Carrying a T2′ certificate to a new geometry

Example 1: diphosphene with its H3–P1–P2–H4 dihedral at 180°, in 6-31G

Diphosphene (H₂P₂, SMILES P=P, with its heavy atoms numbered from the left), with its H3–P1–P2–H4 dihedral at 180°. Its nuclei are fixed at these points, in Å:
P1 0.105 −1.002 0
P2 −0.105 1.002 0
H3 −1.273 −1.265 0
H4 1.273 1.265 0
We keep 12 electrons in 20 localized RHF/6-31G orbitals, and freeze 20 core electrons. Filled in Hartree–Fock: 1 = sp(P1), 2 = σ(P1–P2), 3 = πz(P1–P2), 4 = σ(P1–H3), 5 = sp(P2), 6 = σ(P2–H4). Empty: 7 = σ*(P1–P2), 8 = πz*(P1–P2), 9 = σ*(P1–H3), 10 = σ*(P2–H4). Outer (empty, and beyond the valence shells): 11–14 = s, px, py, pz on P1; 15–18 = s, px, py, pz on P2; 19 = s on H3; 20 = s on H4.

At each geometry H is the Hamiltonian in its own such orbitals, defined by its integrals rounded to doubles, and E₀ is its lowest singlet energy, in this finite basis and not the continuum. Energies are in millihartree, measured from −682.48120 hartree. Hartree–Fock means the solution that our iterations reach, which need not be the lowest. Bounds are proved, rounding errors included, and other numbers are only computed. The bounds are rounded outwards, and the windows between them come from the printed numbers. A solve can stop short of its optimum, usually by under 0.1 millihartree, so two solves of the same program can differ slightly.

A lower bound L comes from a semidefinite program that writes H − L as a sum of squares, plus terms that vanish at this electron number and spin. The P, Q and G conditions supply the squares O†O in which O is a sum of terms a_p a_q (P), of terms a†_p a†_q (Q), or of terms a†_p a_q and a constant (G). The T2′ condition supplies (C + u)†(C + u) + (C + v)(C + v)†, whose three-body parts cancel. Here C is a sum of cubic terms a†_p a_q a_r, and u and v are sums of single annihilators. We use the doublet part of T2′, in which C has spin ½ and is a sum of terms E_pq a_r, where E_pq = a†_p↑ a_q↑ + a†_p↓ a_q↓. The dual program minimizes the energy over one- and two-electron density matrices that give the vanishing terms a zero mean and no allowed square a negative one. No real state need have these relaxed density matrices.

Upper bounds come from selected-CI trial states of up to about 2 million determinants. For each state we try two or more choices of orbitals and starting point, suggested by a rough solve with T2′, and keep the most promising. The number in brackets after each upper bound is the state's second-order perturbation correction, which estimates how far the bound is from the truth, unless the search has missed a lower state. Where a second-order correction has too many terms to sum, we estimate it from a random sample of them. Here Hartree–Fock gives 0.0, and E₀ ≤ −151.3 (−0.18). P, Q and G give E₀ ≥ −198.4, a window of 47.1, and adding T2′ gives E₀ ≥ −153.1, a window of 1.8.

We now move the nuclei, and try to reuse that certificate. Its coefficients refer to orbitals, so we first rotate the new Hartree–Fock orbitals, among those of equal occupation, to overlap the old ones as well as they can, comparing their coefficients on symmetrically orthogonalized atomic orbitals. The old relaxed density matrices still satisfy every condition, so their energy with the new H is a ceiling on any of these lower bounds. We try these ways.
- Unchanged: keep the old Q, G and T2′ squares, and charge each pair of electrons the lowest eigenvalue of what is left of H.
- Fixed T2′ squares: multiply their sum by θ, and solve the cheaper program for new P, Q and G squares.
- Repaired: adjust all the old coefficients by least squares until the identity holds. The first 20 steps also penalize the squares' mean at the old density matrices.
- Warm start: take some steps of an iterative solver from the old squares and density matrices, and then make the identity exact, raising the penalty on its error over 120 more steps before a final least-squares repair.
- Cold start: do the same from Hartree–Fock.

H3–P1–P2–H4 goes from 180° to 160°, where the nuclei that differ from the full geometry above are at H4 1.189 1.256 0.479.
The least singular value of the orbitals' overlap is 0.99. Among the largest changes, the Fock matrix has f(8,10) going from 0 to −50, f(18,20) going from 0 to −40 and f(3,6) going from 0 to −38, and the repulsion has (3,6|20,20) going from 0 to 34, (3,6|6,6) going from 0 to 33 and (3,10|6,6) going from 0 to −29.
Hartree–Fock gives 5.9, and the ceiling is −142.7. A new trial state gives E₀ ≤ −146.3 (−0.23).
way | E₀ ≥ | window
unchanged | −4610 | about 4500
P, Q and G alone | −193.8 | 47.5
fixed T2′ squares, θ = 0.5 | −176.8 | 30.5
fixed T2′ squares, θ = 0.8 | −216.6 | 70.3
repaired | −150.1 | 3.8
warm start, 20 steps | −148.2 | 1.9
cold start, 20 steps | −148.8 | 2.5
warm start, 60 steps | −148.1 | 1.8
cold start, 60 steps | −148.4 | 2.1
converged | −148.1 | 1.8

H3–P1–P2–H4 goes from 180° to 125°, where the nuclei that differ from the full geometry above are at H4 0.681 1.203 1.144.
The least singular value of the orbitals' overlap is 0.92. Among the largest changes, the Fock matrix has f(8,10) going from 0 to −123, f(18,20) going from 0 to −95 and f(3,6) going from 0 to −91, and the repulsion has (3,6|20,20) going from 0 to 85, (3,6|6,6) going from 0 to 72 and (3,10|20,20) going from 0 to −72.
Hartree–Fock gives 42.9, and the ceiling is −79.4. A new trial state gives E₀ ≤ −116.0 (−0.36).
way | E₀ ≥ | window
unchanged | −12600 | about 12000
P, Q and G alone | −166.7 | 50.7
fixed T2′ squares, θ = 0.5 | −281 | about 160
fixed T2′ squares, θ = 0.2 | −175.2 | 59.2
repaired | −157.5 | 41.5
warm start, 20 steps | −118.6 | 2.6
cold start, 20 steps | −119.2 | 3.2
warm start, 60 steps | −118.4 | 2.4
cold start, 60 steps | −118.8 | 2.8
converged | −118.3 | 2.3

H3–P1–P2–H4 goes from 180° to 115°, where the nuclei that differ from the full geometry above are at H4 0.47 1.181 1.267.
The least singular value of the orbitals' overlap is 0.89. Among the largest changes, the Fock matrix has f(8,10) going from 0 to −137, f(18,20) going from 0 to −105 and f(10,10) going from 363 to 261, and the repulsion has (3,6|20,20) going from 0 to 96, (6,6|6,6) going from 579 to 492 and (3,10|20,20) going from 0 to −82.
Hartree–Fock gives 59.1, and the ceiling is −52.6. A new trial state gives E₀ ≤ −104.0 (−0.38).
way | E₀ ≥ | window
unchanged | −14700 | about 15000
P, Q and G alone | −156.6 | 52.6
fixed T2′ squares, θ = 0.5 | −336 | about 230
fixed T2′ squares, θ = 0.2 | −180.2 | 76.2
repaired | −169.6 | 65.6
warm start, 20 steps | −107.0 | 3.0
cold start, 20 steps | −107.8 | 3.8
warm start, 60 steps | −106.7 | 2.7
cold start, 60 steps | −107.2 | 3.2
converged | −106.5 | 2.5

Example 2: H₁₁⁻ as a straight chain with spacings 1.15 and 2.30 Å in turn (singlet), in 6-31G

The definitions and methods carry over from above, with every symbol now referring to this example.

H₁₁⁻, as a straight chain with spacings 1.15 and 2.30 Å in turn. Its nuclei are fixed at these points, in Å:
H1 0 0 −5.455
H2 0 0 −4.305
H3 0 0 −2.005
H4 0 0 −0.855
H5 0 0 1.445
H6 0 0 2.595
H7 0 0 4.895
H8 0 0 6.045
H9 0 0 8.345
H10 0 0 9.495
H11 0 0 11.795
We keep all 12 electrons in 22 localized RHF/6-31G orbitals. Filled in Hartree–Fock: 1 = σ(H1–H2), 2 = σ(H3–H4), 3 = σ(H5–H6), 4 = σ(H7–H8), 5 = σ(H9–H10), 6 = s(H11). Empty: 7 = σ*(H1–H2), 8 = σ*(H3–H4), 9 = σ*(H5–H6), 10 = σ*(H7–H8), 11 = σ*(H9–H10). Outer (empty, and beyond the valence shells): 12 = s on H1; 13 = s on H2; 14 = s on H3; 15 = s on H4; 16 = s on H5; 17 = s on H6; 18 = s on H7; 19 = s on H8; 20 = s on H9; 21 = s on H10; 22 = s on H11.

Energies are in millihartree, measured from −6.03460 hartree.

Here Hartree–Fock gives 251.3, and E₀ ≤ 52.3 (−0.01). P, Q and G give E₀ ≥ 23.1, a window of 29.2, and adding T2′ gives E₀ ≥ 44.6, a window of 7.7.

We now move the nuclei, and try to reuse that certificate.

The spacing goes from 1.15 Å to 0.95 Å, where the nuclei that differ from the full geometry above are at H2 0 0 −4.505; H3 0 0 −2.605; H4 0 0 −1.655; H5 0 0 0.245; H6 0 0 1.195; H7 0 0 3.095; H8 0 0 4.045; H9 0 0 5.945; H10 0 0 6.895; H11 0 0 8.795.
The least singular value of the orbitals' overlap is 1.00. Among the largest changes, the Fock matrix has f(16,17) going from −33 to −167, f(18,19) going from −34 to −167 and f(11,11) going from 485 to 617, and the repulsion has (2,2|2,2) going from 534 to 584, (4,4|4,4) going from 533 to 582 and (5,5|5,5) going from 529 to 575.
Hartree–Fock gives 68.8, and the ceiling is −68.0. A new trial state gives E₀ ≤ −95.2 (−0.02).
way | E₀ ≥ | window
unchanged | −1480 | about 1400
P, Q and G alone | −114.5 | 19.3
fixed T2′ squares, θ = 0.5 | −116.3 | 21.1
fixed T2′ squares, θ = 0.2 | −113.8 | 18.6
repaired | −115.8 | 20.6
warm start, 30 steps | −97.9 | 2.7
cold start, 30 steps | −98.4 | 3.2
warm start, 100 steps | −96.8 | 1.6
cold start, 100 steps | −96.7 | 1.5
converged | −96.3 | 1.1

The spacing goes from 1.15 Å to 1.40 Å, where the nuclei that differ from the full geometry above are at H2 0 0 −4.055; H3 0 0 −1.255; H4 0 0 0.145; H5 0 0 2.945; H6 0 0 4.345; H7 0 0 7.145; H8 0 0 8.545; H9 0 0 11.345; H10 0 0 12.745; H11 0 0 15.545.
The least singular value of the orbitals' overlap is 1.00. Among the largest changes, the Fock matrix has f(11,11) going from 485 to 379, f(10,10) going from 383 to 285 and f(9,9) going from 337 to 246, and the repulsion has (2,2|2,2) going from 534 to 489, (1,1|1,1) going from 534 to 490 and (4,4|4,4) going from 533 to 489.
Hartree–Fock gives 503.5, and the ceiling is 244.7. A new trial state gives E₀ ≤ 242.4 (−0.01).
way | E₀ ≥ | window
unchanged | −3860 | about 4100
P, Q and G alone | 197.5 | 44.9
fixed T2′ squares, θ = 0.5 | 157.9 | 84.5
fixed T2′ squares, θ = 0.2 | 193.1 | 49.3
repaired | 108 | about 130
warm start, 30 steps | 209.5 | 32.9
cold start, 30 steps | 194.4 | 48.0
warm start, 100 steps | 214.0 | 28.4
cold start, 100 steps | 210.0 | 32.4
converged | 215.1 | 27.3

The spacing goes from 1.15 Å to 0.75 Å, where the nuclei that differ from the full geometry above are at H2 0 0 −4.705; H3 0 0 −3.205; H4 0 0 −2.455; H5 0 0 −0.955; H6 0 0 −0.205; H7 0 0 1.295; H8 0 0 2.045; H9 0 0 3.545; H10 0 0 4.295; H11 0 0 5.795.
The least singular value of the orbitals' overlap is 0.98. Among the largest changes, the Fock matrix has f(10,10) going from 383 to 736, f(16,17) going from −33 to −377 and f(11,11) going from 485 to 825, and the repulsion has (2,2|2,2) going from 534 to 653, (3,3|3,3) going from 534 to 653 and (4,4|4,4) going from 533 to 650.
Hartree–Fock gives 0.0, and the ceiling is −4.5. A new trial state gives E₀ ≤ −139.3 (−0.02).
way | E₀ ≥ | window
unchanged | −3310 | about 3200
P, Q and G alone | −153.1 | 13.8
fixed T2′ squares, θ = 0.5 | −181.1 | 41.8
fixed T2′ squares, θ = 0.2 | −161.6 | 22.3
repaired | −178.4 | 39.1
warm start, 30 steps | −142.9 | 3.6
cold start, 30 steps | −140.3 | 1.0
warm start, 100 steps | −140.4 | 1.1
cold start, 100 steps | −140.0 | 0.7
converged | −139.8 | 0.5

Example 3: the cyanate ion with its C–O bond stretched to 1.40 Å, in 6-31G

The definitions and methods carry over from above, with every symbol now referring to this example.

The cyanate ion (CNO⁻, SMILES N#C[O-]), with its C–O bond stretched from 1.21 to 1.40 Å. Its nuclei are fixed at these points, in Å:
N 0 0 −1.241
C 0 0 −0.073
O 0 0 1.327
We keep 16 electrons in 24 localized RHF/6-31G orbitals, and freeze 6 core electrons. Filled in Hartree–Fock: 1 = sp(N), 2 = σ(N–C), 3 = πx(N–C), 4 = πy(N–C), 5 = σ(C–O), 6 = s(O), 7 = px(O), 8 = py(O). Empty: 9 = σ*(N–C), 10 = πx*(N–C), 11 = πy*(N–C), 12 = σ*(C–O). Outer (empty, and beyond the valence shells): 13–16 = s, px, py, pz on N; 17–20 = s, px, py, pz on C; 21–24 = s, px, py, pz on O.

Energies are in millihartree, measured from −167.10798 hartree.

Here Hartree–Fock gives 18.0, and E₀ ≤ −326.1 (−2.1). P, Q and G give E₀ ≥ −413.0, a window of 86.9, and adding T2′ gives E₀ ≥ −331.9, a window of 5.8.

We now move the nuclei, and try to reuse that certificate.

C–O goes from 1.40 Å to 1.21 Å, where the nuclei that differ from the full geometry above are at O 0 0 1.14.
The least singular value of the orbitals' overlap is 0.99. Among the largest changes, the Fock matrix has f(12,12) going from 789 to 1067, f(5,5) going from −691 to −868 and f(24,24) going from 1609 to 1492, and the repulsion has (5,5|5,5) going from 747 to 851, (5,5|12,12) going from 703 to 766 and (5,5|7,7) going from 569 to 622.
Hartree–Fock gives 0.0, and the ceiling is −322.4. A new trial state gives E₀ ≤ −329.8 (−2.0).
way | E₀ ≥ | window
unchanged | −12300 | about 12000
P, Q and G alone | −414.8 | 85.0
fixed T2′ squares, θ = 0.5 | −384.0 | 54.2
fixed T2′ squares, θ = 0.8 | −407.5 | 77.7
repaired | −340.6 | 10.8
warm start, 30 steps | −334.9 | 5.1
cold start, 30 steps | −336.3 | 6.5
warm start, 100 steps | −334.9 | 5.1
cold start, 100 steps | −335.2 | 5.4
converged | −334.9 | 5.1

C–O goes from 1.40 Å to 1.70 Å, where the nuclei that differ from the full geometry above are at O 0 0 1.627.
The least singular value of the orbitals' overlap is 0.97. Among the largest changes, the Fock matrix has f(21,21) going from 2233 to 1969, f(12,12) going from 789 to 581 and f(5,5) going from −691 to −492, and the repulsion has (5,5|5,5) going from 747 to 629, (5,5|12,12) going from 703 to 595 and (5,5|7,7) going from 569 to 482.
Hartree–Fock gives 83.5, and the ceiling is −250.6. A new trial state gives E₀ ≤ −267.2 (−2.0).
way | E₀ ≥ | window
unchanged | −19400 | about 19000
P, Q and G alone | −357.5 | 90.3
fixed T2′ squares, θ = 0.5 | −437 | about 170
fixed T2′ squares, θ = 0.2 | −351.1 | 83.9
repaired | −305.4 | 38.2
warm start, 30 steps | −274.1 | 6.9
cold start, 30 steps | −276.3 | 9.1
warm start, 100 steps | −273.9 | 6.7
cold start, 100 steps | −274.6 | 7.4
converged | −273.8 | 6.6

C–O goes from 1.40 Å to 2.05 Å, where the nuclei that differ from the full geometry above are at O 0 0 1.977.
The least singular value of the orbitals' overlap is 0.89. Among the largest changes, the Fock matrix has f(21,21) going from 2233 to 1711, f(5,5) going from −691 to −367 and f(12,12) going from 789 to 485, and the repulsion has (5,5|12,12) going from 703 to 478, (5,5|7,7) going from 569 to 390 and (5,5|5,5) going from 747 to 571.
Hartree–Fock gives 137.2, and the ceiling is −146.3. A new trial state gives E₀ ≤ −206.7 (−1.7).
way | E₀ ≥ | window
unchanged | −34700 | about 34000
P, Q and G alone | −303.0 | 96.3
fixed T2′ squares, θ = 0.5 | −857 | about 650
fixed T2′ squares, θ = 0.2 | −378 | about 170
repaired | −395 | about 190
warm start, 30 steps | −215.7 | 9.0
cold start, 30 steps | −218.2 | 11.5
warm start, 100 steps | −214.5 | 7.8
cold start, 100 steps | −215.4 | 8.7
converged | −214.0 | 7.3

C–O goes from 1.40 Å to 2.45 Å, where the nuclei that differ from the full geometry above are at O 0 0 2.377.
The least singular value of the orbitals' overlap is 0.80. Among the largest changes, the Fock matrix has f(21,21) going from 2233 to 1508, f(5,5) going from −691 to −297 and f(12,12) going from 789 to 438, and the repulsion has (5,5|12,12) going from 703 to 372, (5,5|7,7) going from 569 to 311 and (5,5|6,6) going from 529 to 321.
Hartree–Fock gives 172.3, and the ceiling is −63.1. A new trial state gives E₀ ≤ −160.0 (−1.5).
way | E₀ ≥ | window
unchanged | −44900 | about 45000
P, Q and G alone | −268.8 | about 110
fixed T2′ squares, θ = 0.5 | −1220 | about 1100
fixed T2′ squares, θ = 0.2 | −474 | about 310
repaired | −517 | about 360
warm start, 30 steps | −187.0 | 27.0
cold start, 30 steps | −195.3 | 35.3
warm start, 100 steps | −177.9 | 17.9
cold start, 100 steps | −182.1 | 22.1
converged | −175.6 | 15.6

Example 4: formaldonitrone, in the valence orbitals of 6-31G

The definitions and methods carry over from above, with every symbol now referring to this example.

Formaldonitrone (CH₃NO, SMILES C=[NH+][O-]). Its nuclei are fixed at these points, in Å:
C 0.186 −1.111 0
N −0.343 0.062 0
O 0.232 1.166 0
H4 1.257 −1.205 0
H5 −0.441 −1.982 0
H6 −1.382 0.097 0
We keep 18 electrons in 15 localized RHF/6-31G valence orbitals, freeze 6 core electrons and leave out everything beyond the span of the intrinsic atomic orbitals (built on a minimal ANO-RCC basis). Filled in Hartree–Fock: 1 = σ(C–N), 2 = πz(C–N), 3 = σ(C–H4), 4 = σ(C–H5), 5 = σ(N–O), 6 = σ(N–H6), 7 = s(O), 8 = p(O), 9 = pz(O). Empty: 10 = σ*(C–N), 11 = πz*(C–N–O), 12 = σ*(C–H4), 13 = σ*(C–H5), 14 = σ*(N–O), 15 = σ*(N–H6).

Energies are in millihartree, measured from −168.72806 hartree.

Here Hartree–Fock gives 0.0, and E₀ ≤ −201.2 (−0.03). P, Q and G give E₀ ≥ −255.5, a window of 54.3, and adding T2′ gives E₀ ≥ −203.1, a window of 1.9.

We now move the nuclei, and try to reuse that certificate.

C–N goes from 1.29 Å to 1.45 Å, where the nuclei that differ from the full geometry above are at N −0.411 0.21 0; O 0.164 1.314 0; H6 −1.449 0.245 0.
The least singular value of the orbitals' overlap is 1.00. Among the largest changes, the Fock matrix has f(10,10) going from 759 to 526, f(1,1) going from −1091 to −973 and f(11,11) going from 171 to 124, and the repulsion has (1,1|1,1) going from 828 to 764, (1,1|10,10) going from 720 to 673 and (1,1|2,2) going from 568 to 531.
Hartree–Fock gives 29.8, and the ceiling is −190.9. A new trial state gives E₀ ≤ −193.1 (−0.01).
way | E₀ ≥ | window
unchanged | −6960 | about 6800
P, Q and G alone | −250.5 | 57.4
fixed T2′ squares, θ = 0.5 | −227.4 | 34.3
fixed T2′ squares, θ = 0.8 | −379 | about 190
repaired | −196.7 | 3.6
warm start, 40 steps | −195.5 | 2.4
cold start, 40 steps | −196.1 | 3.0
warm start, 150 steps | −195.5 | 2.4
cold start, 150 steps | −195.6 | 2.5
converged | −195.5 | 2.4

C–N goes from 1.29 Å to 1.70 Å, where the nuclei that differ from the full geometry above are at N −0.513 0.438 0; O 0.062 1.542 0; H6 −1.551 0.473 0.
The least singular value of the orbitals' overlap is 0.97. Among the largest changes, the Fock matrix has f(10,10) going from 759 to 303, f(1,1) going from −1091 to −832 and f(2,2) going from −538 to −438, and the repulsion has (1,1|1,1) going from 828 to 699, (1,1|10,10) going from 720 to 598 and (1,1|2,2) going from 568 to 483.
Hartree–Fock gives 115.1, and the ceiling is −114.5. A new trial state gives E₀ ≤ −139.6 (−0.01).
way | E₀ ≥ | window
unchanged | −16100 | about 16000
P, Q and G alone | −201.4 | 61.8
fixed T2′ squares, θ = 0.5 | −363 | about 220
fixed T2′ squares, θ = 0.2 | −204.8 | 65.2
repaired | −176.2 | 36.6
warm start, 40 steps | −143.3 | 3.7
cold start, 40 steps | −144.1 | 4.5
warm start, 150 steps | −143.1 | 3.5
cold start, 150 steps | −143.2 | 3.6
converged | −143.0 | 3.4

C–N goes from 1.29 Å to 2.00 Å, where the nuclei that differ from the full geometry above are at N −0.636 0.713 0; O −0.061 1.816 0; H6 −1.674 0.747 0.
The least singular value of the orbitals' overlap is 0.92. Among the largest changes, the Fock matrix has f(10,10) going from 759 to 180, f(1,1) going from −1091 to −735 and f(2,2) going from −538 to −393, and the repulsion has (1,1|10,10) going from 720 to 486, (10,10|11,11) going from 522 to 347 and (9,9|9,9) going from 640 to 479.
Hartree–Fock gives 201.7, and the ceiling is 24.5. A new trial state gives E₀ ≤ −75.5 (−0.02).
way | E₀ ≥ | window
unchanged | −35500 | about 35000
P, Q and G alone | −142.5 | 67.0
fixed T2′ squares, θ = 0.5 | −711 | about 640
fixed T2′ squares, θ = 0.2 | −242 | about 170
repaired | −193 | about 120
warm start, 40 steps | −85.7 | 10.2
cold start, 40 steps | −86.8 | 11.3
warm start, 150 steps | −81.2 | 5.7
cold start, 150 steps | −81.5 | 6.0
converged | −80.7 | 5.2

C–N goes from 1.29 Å to 2.35 Å, where the nuclei that differ from the full geometry above are at N −0.78 1.031 0; O −0.205 2.135 0; H6 −1.818 1.066 0.
The least singular value of the orbitals' overlap is 0.82. Among the largest changes, the Fock matrix has f(10,10) going from 759 to 125, f(1,1) going from −1091 to −687 and f(2,2) going from −538 to −370, and the repulsion has (1,1|10,10) going from 720 to 366, (10,10|11,11) going from 522 to 254 and (1,1|2,2) going from 568 to 329.
Hartree–Fock gives 246.2, and the ceiling is 139.5. A new trial state gives E₀ ≤ −34.8 (−0.03).
way | E₀ ≥ | window
unchanged | −50900 | about 51000
P, Q and G alone | −100.3 | 65.5
fixed T2′ squares, θ = 0.5 | −1001 | about 970
fixed T2′ squares, θ = 0.2 | −333 | about 300
repaired | −186 | about 150
warm start, 40 steps | −58.7 | 23.9
cold start, 40 steps | −56.5 | 21.7
warm start, 150 steps | −47.2 | 12.4
cold start, 150 steps | −44.0 | 9.2
converged | −40.3 | 5.5